Six quantum particles joined as a network of 9 bonds: bounds from springs

Six distinguishable particles of mass 1, except that number 6 has mass 4, move in the two-dimensional continuum at zero total momentum. They are bonded along 15, 16, 25, 26, 35, 36, 45, 46, 56, and H = Σpᵢ²/2mᵢ + Σ_bonds v(r), with ħ = 1. Bound the ground-state energy E for v = ln r and v = r⁶.

Bounds are rounded outwards (lower ones down, upper ones up), and the constants in their formulas in the safe direction. Percentages come from the printed numbers.

If the kinetic energy is at least Σap², with each p conjugate to its bond, then E is at least the sum of the lowest levels e(a) of ap² + v. The naive split divides each particle's 1/2m equally among its bonds. Any springs kr²/2 on the bonds give a split that wastes nothing: if their ground state has ⟨r²⟩ = D on a bond, then a = kD²/2 and p = Σₗ⟨rₗ·r⟩pₗ/⟨r²⟩ (optimized Hall–Post). In the tables D, a and e are rounded down in turn, and sums count each bond of a row. For k = 1 the normal modes' z = ω² solve (z − 2)³(4z − 9)(z − 6) = 0, and are 2, 2, 2, 2.25, 6, so Σω = ΣD ≈ 8.192.
bonds | naive a | D | a
15, 25, 35, 45 | 1/4 + 1/10 = 7/20 | 1.04064 | 0.54146
16, 26, 36, 46 | 1/4 + 1/40 = 11/40 | 0.85074 | 0.36187
56 | 1/10 + 1/40 = 1/8 | 0.62659 | 0.19630

For v = ln r, scaling gives e(a) ≥ 0.526508 + (ln a)/2. The best springs obey k ∝ 1/D, solved by iteration (0.05 s) and rounded.
bond | naive e | e at k = 1 | tuned k | D | a | e
15 (×4) | 0.0015 | 0.2197 | 0.56 | 1.3155 | 0.4845 | 0.1641
16 (×4) | −0.1190 | 0.0182 | 0.7 | 1.0455 | 0.3825 | 0.0459
56 | −0.5133 | −0.2876 | 1 | 0.7327 | 0.2684 | −0.1312
Summing over bonds gives E ≥ −0.9833 (naive), 0.6640 (k = 1) and 0.7088 (tuned k). Parabolas α + 1.86 kr²/2 that touch v lie above it, so envelope theory gives Σα + Σω ≤ −5.4196 + 6.6071 × √1.86, and E ≤ 3.5913. A Gaussian with variances sD has ⟨H⟩ ≤ 1.6518/s + 4.5 ln s + 1.0038, so E ≤ 0.9939 at s = 0.367. Write it as exp(−ρ²/4s). Any function of this hyperradius ρ sees at most −0.66072∇² + 9 ln ρ − 8.8928 in 10 dimensions, the operator that reproduces those terms, so E ≤ 0.9213. A sum of 50 Gaussians reaches 0.8122 (13 s).
Thus 0.7088 ≤ E ≤ 0.8122. Relative to ⟨T⟩ = 4.5, the three splits fall short by 40%, 3.3% and 2.3%, and the envelope misses by 62%. Tuning the springs closes 30% of the gap left at k = 1.

For v = r⁶, scaling gives e(a) ≥ 2.60938 a^(3/4). The best springs obey k ∝ D², solved by iteration (0.04 s) and rounded.
bond | naive e | e at k = 1 | tuned k | D | a | e
15 (×4) | 1.187 | 1.6470 | 1 | 1.10216 | 0.60737 | 1.7952
16 (×4) | 0.990 | 1.2174 | 0.74 | 0.94913 | 0.33331 | 1.1446
56 | 0.548 | 0.7695 | 0.44 | 0.72675 | 0.11619 | 0.5192
Summing over bonds gives E ≥ 9.256 (naive), 12.2271 (k = 1) and 12.2784 (tuned k). Parabolas α + 2.7 kr²/2 that touch v lie below it, so envelope theory gives Σα + Σω ≥ −4.129 + 7.537 × √2.7, and E ≥ 8.255. A Gaussian with variances sD has ⟨H⟩ ≤ 1.8845/s + 439.66 s³, so E ≤ 12.925 at s = 0.194. Functions of its hyperradius see at most −0.75380∇² + 0.26171 ρ⁶ in 10 dimensions, so E ≤ 12.673. A sum of 50 Gaussians reaches 12.445 (6.6 s).
Thus 12.2784 ≤ E ≤ 12.445. Relative to the best upper bound, the three splits fall short by 26%, 1.8% and 1.3%, and the envelope misses by 34%. Tuning the springs closes 24% of the gap left at k = 1.